A waveguide of width 3 with two bulges

x | 0 | 3 | 9 | 10 | 13 | 15 | 18 | 24 | 25 | 28 | 30 | 33
ceiling | 3 | 5 | 2 | 2 | 3 | 2 | 1 | 1 | 4 | 1 | 2 | 3
floor | 0 | 0 | 0 | 0 | 0 | 0 | 0 | 0 | 0 | 0 | 0 | 0

Two hard walls run straight between these heights, and level beyond them. Bound the eigenvalues λₙ of −∇² below the continuum.

Bounds are rounded outwards (lower ones down, upper ones up), and all levels with the potential V are rounded down. Gaps and percentages come from the printed numbers.

The continuum's edge is π²/9 = 1.096623. A cross-section of width w costs at least V = π²/w², so the lowest level of −f″ + Vf is a lower bound. Trial states f(x) times the local transverse ground state instead see W = V + (π²(a² + ab + b²)/3 + (a − b)²/4)/w², where a and b are the floor's and ceiling's slopes. So every level of −f″ + Wf is an upper bound (Born–Huang).

x | w | a, b | Ww²
0 to 3 | 3 to 5 | 0, 2/3 | 31π²/27 + 1/9 = 11.44
3 to 9 | 5 to 2 | 0, −1/2 | 13π²/12 + 1/16 = 10.75
9 to 10 | 2 | 0, 0 | π² = 9.870
10 to 13 | 2 to 3 | 0, 1/3 | 28π²/27 + 1/36 = 10.26
13 to 15 | 3 to 2 | 0, −1/2 | 13π²/12 + 1/16 = 10.75
15 to 18 | 2 to 1 | 0, −1/3 | 28π²/27 + 1/36 = 10.26
18 to 24 | 1 | 0, 0 | π² = 9.870
24 to 25 | 1 to 4 | 0, 3 | 4π² + 9/4 = 41.73
25 to 28 | 4 to 1 | 0, −1 | 4π²/3 + 1/4 = 13.41
28 to 30 | 1 to 2 | 0, 1/2 | 13π²/12 + 1/16 = 10.75
30 to 33 | 2 to 3 | 0, 1/3 | 28π²/27 + 1/36 = 10.26

At the energy edge − κ², the solution that decays on the left starts with f′/f = κ. By Sturm, a level lies lower exactly if f has a node or ends with f′/f < −κ. In unit steps, integrate with each step's least V at κ = 0.71, and with its largest W at κ = 0.51. The integration carries unrounded values.

to x | w there | least V | f′/f | largest W | f′/f
1 | 11/3 | 0.734 | 0.504 | 1.271 | 0.616
2 | 13/3 | 0.526 | 0.287 | 0.851 | 0.391
3 | 5 | 0.395 | 0.058 | 0.609 | 0.102
4 | 9/2 | 0.395 | −0.145 | 0.531 | −0.215
5 | 4 | 0.487 | −0.299 | 0.672 | −0.503
6 | 7/2 | 0.617 | −0.392 | 0.878 | −0.918
7 | 3 | 0.806 | −0.303 | 1.195 | −3.352
8 | 5/2 | 1.097 | 0.176 | 1.721 | node
9 | 2 | 1.579 | 0.820 | 2.689 | –
10 | 2 | 2.467 | 1.325 | 2.467 | –
11 | 7/3 | 1.813 | 1.127 | 2.566 | –
12 | 8/3 | 1.388 | 0.927 | 1.885 | –
13 | 3 | 1.097 | 0.757 | 1.443 | –
14 | 5/2 | 1.097 | 0.721 | 1.721 | –
15 | 2 | 1.579 | 0.951 | 2.689 | –
16 | 5/3 | 2.467 | 1.338 | 3.695 | –
17 | 4/3 | 3.553 | 1.707 | 5.773 | –
18 | 1 | 5.552 | 2.220 | 10.263 | –
19 | 1 | 9.870 | 3.044 | 9.870 | –
20 | 1 | 9.870 | 3.046 | 9.870 | –
21 | 1 | 9.870 | 3.046 | 9.870 | –
22 | 1 | 9.870 | 3.046 | 9.870 | –
23 | 1 | 9.870 | 3.046 | 9.870 | –
24 | 1 | 9.870 | 3.046 | 9.870 | –
25 | 4 | 0.617 | 0.763 | 41.728 | –
26 | 3 | 0.617 | 0.448 | 1.490 | –
27 | 2 | 1.097 | 0.636 | 3.352 | –
28 | 1 | 2.467 | 1.306 | 13.409 | –
29 | 3/2 | 4.386 | 1.932 | 10.755 | –
30 | 2 | 2.467 | 1.400 | 4.780 | –
31 | 7/3 | 1.813 | 1.134 | 2.566 | –
32 | 8/3 | 1.388 | 0.928 | 1.885 | –
33 | 3 | 1.097 | 0.757 | 1.443 | –

The first ends above −0.71 with no node, so no level is below 0.5925. The second has a node, so λ₁ ≤ 0.8366. These and finer steps give these levels, where with V only the first is a bound:

step | levels with V | with W
1 | 0.6034, 1.0031 | 0.8277
1/4 | 0.6485, 1.0639 | 0.7509
1/32 | 0.6639, 1.0801 | 0.7322

Cutting off a lead 1.5 widths down with a Robin wall of coefficient κ leaves a tail that costs at least its threshold minus κ². So λₙ is at least the smaller of that and the cut region's n-th level, which finite elements bound by Lehmann–Goerisch. The same functions, with tails that decay at the rate κ, give upper bounds. Binding is the edge minus the upper bound.

n | κ | lower | upper | binding/edge | gap/binding
1 | 0.6226 | 0.708864 | 0.708865 | 35.4% | 0.00026%

Neumann cuts at x = 0 and 33 leave level 2 at or above 1.114, so exactly one level lies below the edge. Of the binding energy of λ₁, in steps of 1/32, V gives 112%, and W gives 94%. The stepped V also has one spurious level.